Inner projections for two electrons on a sphere, with screened Coulomb repulsion

Two electrons on the surface of a sphere in ℝ³ have H = −½(∇₁² + ∇₂²) + V, with V = 10/(r + r³) along the chord r, for unit radius. E is the lowest level of symmetry ¹P°, whose states are functions of r times z₁ + z₂.

Bounds are rounded outwards (lower ones down, upper ones up). Gaps come from the printed numbers.

Write the state as f(r) times the free state with orbital momenta 0 and 1. On f, H = 1 + K + V, and means ⟨…⟩ have the weight r(4 − r²) on [0, 2]. Here Krᵏ = ¼k(k + 4) rᵏ − k² rᵏ⁻², so Kr = −1/r + (5/4)r and Kr² = −4 + 3r². Its levels are 0, 3, 8, 15, … ⟨Krᵏ⟩ = 0 and ⟨r⟩ = 16/15 give ⟨r⁻¹⟩ = 4/3, ⟨r²⟩ = 4/3, ⟨r³⟩ = 64/35, ⟨r⁴⟩ = 8/3, ⟨r⁵⟩ = 256/63, ⟨r⁶⟩ = 32/5 and ⟨r⁷⟩ = 1024/99.

Schwarz's inequality gives V ≥ |g⟩⟨g|/⟨g²/V⟩ for any g. Choosing g = (K − ε)f makes this weaker repulsion solvable: it lifts as many of K's levels above ε as the quadratic form G = ⟨fg⟩ + ⟨g²/V⟩ has negative directions. Try f = 1 + 10r, with Kf = −10/r + (25/2)r and 1/V = (r + r³)/10:
⟨f²⟩ = ⟨1 + 20r + 100r²⟩ = 1 + 64/3 + 400/3 = 467/3
⟨f Kf⟩ = ⟨−10/r − 100 + (25/2)r + 125r²⟩ = −40/3 − 100 + 40/3 + 500/3 = 200/3
⟨(r + r³)f²⟩ = ⟨r + 20r² + 101r³ + 20r⁴ + 100r⁵⟩ = 16/15 + 80/3 + 6464/35 + 160/3 + 25600/63 = 211712/315
⟨(r + r³)f Kf⟩ = ⟨−10 − 100r + (5/2)r² + 25r³ + (25/2)r⁴ + 125r⁵⟩ = 29840/63
⟨(r + r³)(Kf)²⟩ = ⟨100/r − 150r − (375/4)r³ + (625/4)r⁵⟩ = 400/3 − 160 − 1200/7 + 40000/63 = 27520/63.
So G ≈ 110.35 − 250.40ε + 67.210ε², negative from 0.511 to 3.215. K's next level is 3, so this proves only E − 1 ≥ 3.

At ε = 3.292, two levels must be lifted:
f = 1 + 0.039r − 0.51r²
g = −0.039/r − 1.252 − 0.079638r + 0.14892r²
⟨fg⟩ ≈ −0.4932
⟨g²/V⟩ ≈ 0.3484;
f = 1 − 5.9r + 17r²
g = 5.9/r − 71.292 + 12.0478r − 4.964r²
⟨fg⟩ ≈ ⟨5.9/r − 106.102 + 532.971r − 1288.01r² + 234.1r³ − 84.388r⁴⟩ ≈ −1044.05
⟨g²/V⟩ ≈ ⟨3.481/r − 84.1246 + 525.952r − 261.764r² + 607.765r³ − 189.601r⁴ + 87.7578r⁵ − 11.9611r⁶ + 2.46413r⁷⟩ ≈ 1043.79.
G ≈ [[−0.1448, −0.00399], [−0.00399, −0.26]] is negative definite, so E − 1 ≥ 3.292. Bazley's projection on 1, 2, 4, 8 and 16 of K's eigenfunctions gives 3.000, 3.283, 3.29905, 3.299352 and 3.299396.

Building f from the first n of 1, r, r², …, with Rayleigh–Ritz in the same, encloses E − 1. Gaps are relative to V's shift of this level, about 3.30.
n | lower | upper | gap | time
2 | 2.99 | 3.69 | 21% | 30 ms
3 | 3.292 | 3.305 | 0.39% | 10 ms
4 | 3.29886 | 3.29966 | 0.024% | 10 ms
6 | 3.2994479 | 3.2994501 | 6.7×10⁻⁵% | 20 ms
8 | 3.299449575 | 3.299449606 | 9.4×10⁻⁷% | 40 ms
So 4.299449575 ≤ E ≤ 4.299449606.